Li₃Be¹²⁺ as an irregular cluster: a lower bound from the local energy of a combination of Slater functions

An electron moves around these fixed nuclei, with positions (x, y, z) in bohr:
  1: charge 4 at (−0.27, 0.05, −0.02)
  2: charge 3 at (0.08, −0.17, 0.13)
  3: charge 3 at (0.25, −0.1, −0.12)
  4: charge 3 at (0.31, 0.14, 0.06)
E is the ground-state energy. In atomic units, without the constant repulsion between the nuclei, H = −∇²/2 + V, where V is the sum over the nuclei of −(charge)/(distance from the nucleus). Write Δ for ∇².
A variational calculation with many Gaussians gives E ≈ −31.49 (computed). The task is to prove a lower bound without a basis set.

Terms that are alike share a coefficient, and are written as sums:
  Σ is over all the nuclei
  Σ_C is over nucleus 3
  Σ_K is over the pair (2, 3), 0.31 apart
  Σ_L is over the pair (3, 4), 0.31 apart
  Σ_M is over the pair (2, 4), 0.39 apart
  Σ_N is over the pair (1, 2), 0.44 apart
  Σ_P is over the pair (1, 4), 0.59 apart
  Σ_T is over the triple (2, 3, 4)
Inside a sum, a, b and d are the electron's distances from the first, second and third nucleus. So |∇a| = 1 and Δa = 2/a, and c = ∇a·∇b is the cosine of the angle between the directions to the two nuclei. Also r² = x² + y² + z².

For a positive function P, which may have cusps but no kink across a surface, the local energy of φ = P is
  W = Hφ/φ = V − ΔP/(2P).
For any state ψ, integration by parts gives ⟨ψ|H − W|ψ⟩ = ∫|∇ψ − ψ∇φ/φ|²/2 ≥ 0, so E ≥ inf W (Barta's inequality). If P is a linear combination of fixed functions, W ≥ a given bound is one linear constraint on the coefficients for each point, so the best bound comes from linear programs, and needs no integrals. Only a few constraints are active. Adding a multiple of f to P changes W at the rate ((V − W)f − Δf/2)/P. The sum of these rates, weighted by the active constraints' Lagrange multipliers, is the rate at which the best bound starts to change, so it gives the coefficient's sign. The exception is an f that outgrows P far away, as a negative coefficient would then make P negative. Limits are for ε → 0⁺. Where W diverges, the constraint is that its leading coefficient is not negative, and the rates are those of that coefficient. The rates use the printed coefficients. Multipliers and optimized values are only computed. The multipliers add up to 1, apart from those where W diverges, and negligible ones are left out. “Proved” means that P > 0 and W ≥ the bound were verified for all configurations by interval arithmetic on boxes, with 1/r as a coordinate far away, and with each pole bounded through its coefficient. Proved bounds are rounded down, and the gaps and their percentages come from the bounds and E as printed.

Far away, W tends to −k²/2 if P falls off as exp(−kr), so the bound can only approach E if k ≤ √(−2E) ≈ 7.94. Start with equal orbitals on all the nuclei, P = Σ(exp(−7a)). At a nucleus, W has a pole with coefficient 7/P minus the charge. For one nucleus of each kind:
  nucleus 1: P ≈ 1.083, coefficient 2.464
  nucleus 2: P ≈ 1.224, coefficient 2.719
  nucleus 3: P ≈ 1.253, coefficient 2.587
  nucleus 4: P ≈ 1.197, coefficient 2.848
No pole is negative, and E ≥ −45.2 is proved, which leaves a gap of 14 to the computed E. W is lowest at (0.04, 0.02, −0.01), 0.24 from nucleus 2, which is constraint (1).

Each new term comes from a scan of simple ones, with exponents and constants sized from the variational calculation. Every candidate in turn is added, with all the coefficients roughly optimized, and is set aside if that fails or makes them very large. One of the rest is picked by how close its bound comes to the computed E, with a penalty for a long formula. The other candidates shown are sampled afterwards, favouring those that gain, but leaving out any that beat it or nearly tie. Pairs of the candidates shown are tried too, though some may be skipped. A pair is kept only if it looks clearly better than those tried that include the term picked and have no tiny coefficient. The search also tries dropping a term that it added earlier. These tries are reported only when they are adopted.

Round 1. About 220 candidates are tried for a term βf, including these:
  f = Σ_N(exp(−3.5a − 3.5b)), Δf = Σ_N((−7/a − 7/b + 24.5(1 + c)) exp(−3.5a − 3.5b)).
  f = Σ_K((a² − b²) exp(−10a)), Δf = Σ_K((−60a + 20b²/a + 100a² − 100b² + 40bc) exp(−10a)).
  f = Σ_P((a + b)² exp(−3.5a − 3.5b)), Δf = Σ_P((4(a + b)/a − 7(a + b)²/a + 4(a + b)/b − 7(a + b)²/b + 4(1 + c) − 28(1 + c)(a + b) + 24.5(1 + c)(a + b)²) exp(−3.5a − 3.5b)). It outgrows P far away, so β ≥ 0.
  f = Σ_K(ab exp(−5a − 5b)), Δf = Σ_K((2a/b + 2b/a − 10a(2 + c) − 10b(2 + c) + 2c + 50ab(1 + c)) exp(−5a − 5b)).
  f = Σ_L((a − b) exp(−7a)), Δf = Σ_L((2/a − 2/b − 28 + 14b/a + 49a − 49b + 14c) exp(−7a)).
With all the coefficients optimized again:
  f | rate at (1) | best β | bound
  Σ_N(exp(−3.5a − 3.5b)) | 3.9 | 0.87 | −44.3
  Σ_K((a² − b²) exp(−10a)) | 0.57 | 3.3 | −43.6
  Σ_P((a + b)² exp(−3.5a − 3.5b)) | 0.080 | no gain (meaning under about 1% of what is left to gain)
  Σ_K(ab exp(−5a − 5b)) | 0.19 | 39 | −41.3
  Σ_L((a − b) exp(−7a)) | 0.95 | 1.5 | −44.1
Keep Σ_K(ab exp(−5a − 5b)), so that P = Σ(exp(−7a)) + β Σ_K(ab exp(−5a − 5b)).
With β = 40, E ≥ −41.3 is proved, which leaves a gap of 9.8.
At the optimum, the active constraint is:
  (1) (0.195, −0.046, −0.013), 0.13 from nucleus 3: multiplier 1

Round 2. About 210 candidates are tried for a term γf, including these:
  f = Σ_K(exp(−5a − 5b)), Δf = Σ_K((−10/a − 10/b + 50 + 50c) exp(−5a − 5b)).
  f = Σ_M((b − a) exp(−7b)), Δf = Σ_M((−2/a + 2/b − 28 + 14a/b − 49a + 49b + 14c) exp(−7b)).
  f = Σ_C(a³ exp(−7a)), Δf = Σ_C((12a − 56a² + 49a³) exp(−7a)). It outgrows P far away, so γ ≥ 0.
  f = Σ_P(exp(−3.5a − 3.5b)/(a + b)), Δf = Σ_P((−7/(a(a + b)) − 7/(b(a + b)) + 24.5(1 + c)/(a + b) − 2/(a(a + b)²) − 2/(b(a + b)²) + 14(1 + c)/(a + b)² + 4(1 + c)/(a + b)³) exp(−3.5a − 3.5b)).
With all the coefficients optimized again:
  f | rate at (1) | best γ | bound
  Σ_K(exp(−5a − 5b)) | 5.2 | 0.54 | −39.8
  Σ_M((b − a) exp(−7b)) | 2.0 | 1.2 | −39.6
  Σ_C(a³ exp(−7a)) | −0.15 | no gain
  Σ_P(exp(−3.5a − 3.5b)/(a + b)) | −0.26 | no gain
Some of their pairs, including the one that looked best, as γf + δg:
  f | g | best γ, δ | bound
  Σ_K(exp(−5a − 5b)) | Σ_P(exp(−3.5a − 3.5b)/(a + b)) | 2.6, 0.79 | −38.2
  Σ_M((b − a) exp(−7b)) | Σ_P(exp(−3.5a − 3.5b)/(a + b)) | 1.2, 0.10 | −39.2
  Σ_K(exp(−5a − 5b)) | Σ_M((b − a) exp(−7b)) | 0.28, 1.1 | −39.4
Keep Σ_K(exp(−5a − 5b)) and Σ_P(exp(−3.5a − 3.5b)/(a + b)), so that P = Σ(exp(−7a)) + β Σ_K(ab exp(−5a − 5b)) + γ Σ_K(exp(−5a − 5b)) + δ Σ_P(exp(−3.5a − 3.5b)/(a + b)).
With δ = 0.9, γ = 3 and β = 60, E ≥ −38.3 is proved, which leaves a gap of 6.8.
At the optimum, the active constraints are:
  (1) (0.277, 0.019, −0.036), 0.15 from nucleus 3: multiplier 1
  (2) (0.25 + ε, −0.1, −0.12), on nucleus 3: the coefficient of 1/ε in W, multiplier 0.14

Round 3. About 210 candidates are tried for a term ηf, including these:
  f = Σ_L((b − a) exp(−7b)), Δf = Σ_L((−2/a + 2/b − 28 + 14a/b − 49a + 49b + 14c) exp(−7b)).
  f = Σ_P((a + b)² exp(−3.5a − 3.5b)). It outgrows P far away, so η ≥ 0.
  f = Σ_N(exp(−7b)/(1 + a)), Δf = Σ_N((−14/(b(1 + a)) + 49/(1 + a) − 2/(a(1 + a)²) + 14c/(1 + a)² + 2/(1 + a)³) exp(−7b)).
  f = z exp(−7√(0.2 + r²))/(0.2 + r²), Δf = (−35z/((0.2 + r²)√(0.2 + r²)) − 10z/(0.2 + r²)² + 49r²z/(0.2 + r²)² + 35r²z/((0.2 + r²)²√(0.2 + r²)) + 8r²z/(0.2 + r²)³) exp(−7√(0.2 + r²)).
  f = Σ_M((b − a) exp(−7b)).
With all the coefficients optimized again:
  f | rates at (1), (2) | weighted sum | best η | bound
  Σ_L((b − a) exp(−7b)) | 3.2, 0.0011 | 3.2 | 1.4 | −36.9
  Σ_P((a + b)² exp(−3.5a − 3.5b)) | −0.26, −0.061 | −0.27 | no gain
  Σ_N(exp(−7b)/(1 + a)) | −1.0, −0.12 | −1.0 | −0.25 | −38.0
  z exp(−7√(0.2 + r²))/(0.2 + r²) | −0.029, 0.016 | −0.027 | no gain
  Σ_M((b − a) exp(−7b)) | 1.2, 0.00085 | 1.2 | 1.1 | −37.1
Keep Σ_L((b − a) exp(−7b)), so that P = Σ(exp(−7a)) + β Σ_K(ab exp(−5a − 5b)) + γ Σ_K(exp(−5a − 5b)) + δ Σ_P(exp(−3.5a − 3.5b)/(a + b)) + η Σ_L((b − a) exp(−7b)).
With η = 1, δ = 2, γ = 2 and β = 56, E ≥ −37 is proved, which leaves a gap of 5.5.

Round 4. So far k = 7. Try other values in P = Σ(exp(−ka)) + β Σ_K(ab exp(−5a − 5b)) + γ Σ_K(exp(−5a − 5b)) + δ Σ_P(exp(−0.5ka − 0.5kb)/(a + b)) + η Σ_L((b − a) exp(−kb)), optimizing the coefficients for each:
  k = 5.7: −37.1
  k = 6.3: −36.8
  k = 6.9: −36.9
  k = 7: −36.9
  k = 7.4: −37.1
  k = 7.9: −37.9
Keep k = 6.3, so that P = Σ(exp(−6.3a)) + β Σ_K(ab exp(−5a − 5b)) + γ Σ_K(exp(−5a − 5b)) + δ Σ_P(exp(−3.15a − 3.15b)/(a + b)) + η Σ_L((b − a) exp(−6.3b)).
With η = 1, δ = 1.5, γ = 2 and β = 40, E ≥ −37 is proved, which leaves a gap of 5.5.

Round 5. About 210 candidates are tried for a term ζf, including these:
  f = y exp(−6.3√(0.1 + r²))/(0.1 + r²), Δf = (−31.5y/((0.1 + r²)√(0.1 + r²)) − 10y/(0.1 + r²)² + 39.69r²y/(0.1 + r²)² + 31.5r²y/((0.1 + r²)²√(0.1 + r²)) + 8r²y/(0.1 + r²)³) exp(−6.3√(0.1 + r²)).
  f = Σ_K(exp(−6.3a − 3.15b)), Δf = Σ_K((−12.6/a − 6.3/b + 9.9225(5 + 4c)) exp(−6.3a − 3.15b)).
  f = Σ_N(exp(−3.15a − 3.15b)/(a + b)), Δf = Σ_N((−6.3/(a(a + b)) − 6.3/(b(a + b)) + 19.845(1 + c)/(a + b) − 2/(a(a + b)²) − 2/(b(a + b)²) + 12.6(1 + c)/(a + b)² + 4(1 + c)/(a + b)³) exp(−3.15a − 3.15b)).
  f = Σ_K(exp(−6.3b)/(0.3 + a)), Δf = Σ_K((−12.6/(b(0.3 + a)) + 39.69/(0.3 + a) − 2/(a(0.3 + a)²) + 12.6c/(0.3 + a)² + 2/(0.3 + a)³) exp(−6.3b)).
  f = Σ_T(abd exp(−2.1a − 2.1b − 2.1d)). It outgrows P far away, so ζ ≥ 0.
With all the coefficients optimized again:
  f | best ζ | bound
  y exp(−6.3√(0.1 + r²))/(0.1 + r²) | −0.54 | −35.3
  Σ_K(exp(−6.3a − 3.15b)) | 0.33 | −36.7
  Σ_N(exp(−3.15a − 3.15b)/(a + b)) | 0.14 | −35.6
  Σ_K(exp(−6.3b)/(0.3 + a)) | no gain
  Σ_T(abd exp(−2.1a − 2.1b − 2.1d)) | no gain
Keep y exp(−6.3√(0.1 + r²))/(0.1 + r²), so that P = Σ(exp(−6.3a)) + β Σ_K(ab exp(−5a − 5b)) + γ Σ_K(exp(−5a − 5b)) + δ Σ_P(exp(−3.15a − 3.15b)/(a + b)) + η Σ_L((b − a) exp(−6.3b)) + ζy exp(−6.3√(0.1 + r²))/(0.1 + r²).
With ζ = −0.5, η = 1.1, δ = 1.4, γ = 2 and β = 40, E ≥ −35.5 is proved, which leaves a gap of 4.0.

Round 6. About 210 candidates are tried for a term κf, including these:
  f = Σ_P(exp(−5a − 5b)), Δf = Σ_P((−10/a − 10/b + 50 + 50c) exp(−5a − 5b)).
  f = Σ_P(exp(−10a − 10b)), Δf = Σ_P((−20/a − 20/b + 200 + 200c) exp(−10a − 10b)).
  f = Σ_N((b² − a²) exp(−10b)), Δf = Σ_N((20a²/b − 60b − 100a² + 40ac + 100b²) exp(−10b)).
  f = Σ_N((b² − a²) exp(−20b)), Δf = Σ_N((40a²/b − 120b − 400a² + 80ac + 400b²) exp(−20b)).
With all the coefficients optimized again:
  f | best κ | bound
  Σ_P(exp(−5a − 5b)) | 9.6 | −35.1
  Σ_P(exp(−10a − 10b)) | −38 | −35.0
  Σ_N((b² − a²) exp(−10b)) | no gain
  Σ_N((b² − a²) exp(−20b)) | no gain
Keep Σ_P(exp(−10a − 10b)), so that P = Σ(exp(−6.3a)) + β Σ_K(ab exp(−5a − 5b)) + γ Σ_K(exp(−5a − 5b)) + δ Σ_P(exp(−3.15a − 3.15b)/(a + b)) + η Σ_L((b − a) exp(−6.3b)) + ζy exp(−6.3√(0.1 + r²))/(0.1 + r²) + κ Σ_P(exp(−10a − 10b)).
With κ = −40, ζ = −0.7, η = 1.2, δ = 2.6, γ = 2.7 and β = 32, E ≥ −35.2 is proved, which leaves a gap of 3.7.
At the optimum, the active constraints are:
  (1) (0.27, −0.02, 0.14), 0.18 from nucleus 4: multiplier 0.38
  (2) (0.215, 0.008, −0.106), 0.11 from nucleus 3: multiplier 0.32
  (3) (0.073, −0.045, 0.151), 0.13 from nucleus 2: multiplier 0.24
  (4) (0.02, 0.07, −0.03), 0.29 from nuclei 1 and 2: multiplier 0.06
  (5) (0.31 + ε, 0.14, 0.06), on nucleus 4: the coefficient of 1/ε in W, multiplier 0.73

Round 7. About 210 candidates are tried for a term νf, including these:
  f = Σ_N((b² − a²) exp(−10b)).
  f = Σ_P(exp(−3.15a − 3.15b)), Δf = Σ_P((−6.3/a − 6.3/b + 19.845(1 + c)) exp(−3.15a − 3.15b)).
  f = Σ_C(exp(−20a)), Δf = Σ_C((400 − 40/a) exp(−20a)).
  f = Σ_P((b − a) exp(−6.3b)), Δf = Σ_P((−2/a + 2/b − 12.6(b − a)/b + 12.6(c − 1) + 39.69(b − a)) exp(−6.3b)).
  f = Σ_K(exp(−10a − 10b)), Δf = Σ_K((−20/a − 20/b + 200 + 200c) exp(−10a − 10b)).
With all the coefficients optimized again:
  f | rates at (1), (2), (3), (4), (5) | weighted sum | best ν | bound
  Σ_N((b² − a²) exp(−10b)) | 0.16, 0.17, 0.47, 0.25, 0.0073 | 0.25 | 0.45 | −34.9
  Σ_P(exp(−3.15a − 3.15b)) | 0.060, −0.55, −0.37, 1.2, 0.0085 | −0.16 | −2.0 | −34.7
  Σ_C(exp(−20a)) | −0.43, −2.8, −0.14, −0.26, −0.0041 | −1.1 | no gain
  Σ_P((b − a) exp(−6.3b)) | 0.31, 1.3, 0.82, 1.2, −1.8 | −0.51 | no gain
  Σ_K(exp(−10a − 10b)) | −0.26, −0.24, −0.27, −0.16, −0.0017 | −0.25 | −2.8 | −34.4
Keep Σ_K(exp(−10a − 10b)), so that P = Σ(exp(−6.3a)) + β Σ_K(ab exp(−5a − 5b)) + γ Σ_K(exp(−5a − 5b)) + δ Σ_P(exp(−3.15a − 3.15b)/(a + b)) + η Σ_L((b − a) exp(−6.3b)) + ζy exp(−6.3√(0.1 + r²))/(0.1 + r²) + κ Σ_P(exp(−10a − 10b)) + ν Σ_K(exp(−10a − 10b)).
With ν = −3, κ = −70, ζ = −0.5, η = 1.1, δ = 3.2, γ = 3 and β = 25, E ≥ −34.5 is proved, which leaves a gap of 3.0.

In all, P = Σ(exp(−6.3a)) + 25 Σ_K(ab exp(−5a − 5b)) + 3 Σ_K(exp(−5a − 5b)) + 3.2 Σ_P(exp(−3.15a − 3.15b)/(a + b)) + 1.1 Σ_L((b − a) exp(−6.3b)) − 0.5y exp(−6.3√(0.1 + r²))/(0.1 + r²) − 70 Σ_P(exp(−10a − 10b)) − 3 Σ_K(exp(−10a − 10b))
gives E ≥ −34.5. The gap is 9.6% of the binding energy, −E.